How much frustration a ferromagnet on the Cairo pentagonal lattice with centred pentagons survives, J = (−1, −1, −0.5, J₄, −0.5)

Spins 1/2 sit on the infinite Cairo pentagonal lattice with centred pentagons. Its 2D cell has ten sites (A1, A2, B1 to B4, C1 to C4), and B3(0,−1) is B3 shifted by (0,−1) cells. Each cell's 30 bonds form five symmetry classes:
class 1, J₁ = −1: A1–B1, A1–B2, A1–B3(0,−1), A1–B4, A2–B1(1,1), A2–B2(1,0), A2–B3, A2–B4 (making a connected net)
class 2, J₂ = −1: B1–B4(−1,0), B2–B3 (making dimers)
class 3, J₃ = −0.5: A1–C1, A1–C2, A1–C3, A1–C4, A2–C1, A2–C2(0,1), A2–C3(1,1), A2–C4(1,0) (spokes, making a connected net)
class 4, J₄ > 0: B1–C3, B2–C4, B3–C2(0,1), B4–C1 (spokes, making dimers)
class 5, J₅ = −0.5: B1–C2(−1,0), B1–C4, B2–C1, B2–C3(0,1), B3–C1, B3–C3(0,1), B4–C2, B4–C4(1,0) (spokes, making squares)
H = Σ J Sᵢ·Sⱼ counts each bond once, with ħ = 1. Bound J₄*, the largest J₄ at which the fully polarized state is a ground state.

Bounds are rounded outwards (lower ones down, upper ones up). Gaps come from the printed bounds.

Let p₁, p₂, p₃, p₄, p₅ average the singlet projector Π = 1/4 − S·S by class. A cell's energy exceeds the polarized state's by 8p₁ + 2p₂ + 4p₃ − 4J₄p₄ + 4p₅. Three spins obey aΠ₁₂ + bΠ₂₃ ≥ Π₁₃/(1/a + 1/b) for a, b > 0, like conductances in series. The path B1–A2(−1,−1)–C3 spans a class-4 bond. Sharing each ferromagnetic coupling among that path's symmetry copies gives 2 to its one class-1 bond and 1 to its one class-3 bond. So J₄* ≥ 1/(1/2 + 1) = 2/3.

To test a magnon, tilt the spins by small angles proportional to u = 0, 0, −3, 3, 3, −3, 4, −4, 4, −4 on A1, A2, B1, B2, B3, B4, C1, C2, C3, C4 in every cell. A bond's Π is then proportional to (Δu)², and by class Σ(Δu)² is 8 × 3² = 72, 0, 8 × 4² = 128, 4 × 7² = 196 and 8 × 1² = 8. So J₄* ≤ (72 + 0.5 × 128 + 0.5 × 8)/196 = 5/7 < 0.715.

A search for compact bound states of two, three or four magnons found none that beats one magnon.

Spread the coefficients of 8p₁ + 2p₂ + 4p₃ − 4J₄p₄ + 4p₅ over a cluster to make an operator W, perhaps with added terms whose weights cancel over equivalent places. If W ≥ 0, then summing its symmetry copies shows that no state lies below the polarized one, so J₄* ≥ J₄. Here is one of 12 clusters tried with tuned weights, the best trade-off of bound and simplicity in its size range:
I, C1 with four of its five neighbours and two further sites: C1, B2, B3, A1, A2, C4, C2(0,1)
The table has the best J₄ at which a search by Newton's method certified each, to 0.001, with the number of free weights in brackets.
cluster | sites | equal weights | tuned weights | added pair terms | added four-site terms | gap relative to 0.715 | seconds
I | 7 | 0.411 | 0.714 (1) | none free | none free | 0.14% | 0.1

At J₄ = 0.71, number the sites of I from 1 to 7 and share out these weights evenly:
Π, class 1, total 8: 8 over 2–4, 3–5
Π, class 2, total 2: 2 over 2–3
Π, class 3, total 4: −1 over 1–4, 1–5; 5 over 4–6, 5–7
Π, class 4, total −2.84: −2.84 over 2–6, 3–7
Π, class 5, total 4: 4 over 1–2, 1–3
Interval Cholesky factorization proves W ≥ 0.0064 outside the polarized multiplet, where it vanishes, so J₄* ≥ 0.71. The table's 0.714 comes from a separate certificate at that J₄, with the weights tuned to seven decimals.

The best lower bound is the table's entry for I with tuned weights, whose certificate isn't printed. So 0.714 ≤ J₄* ≤ 0.715. The two sides are only 0.001 apart.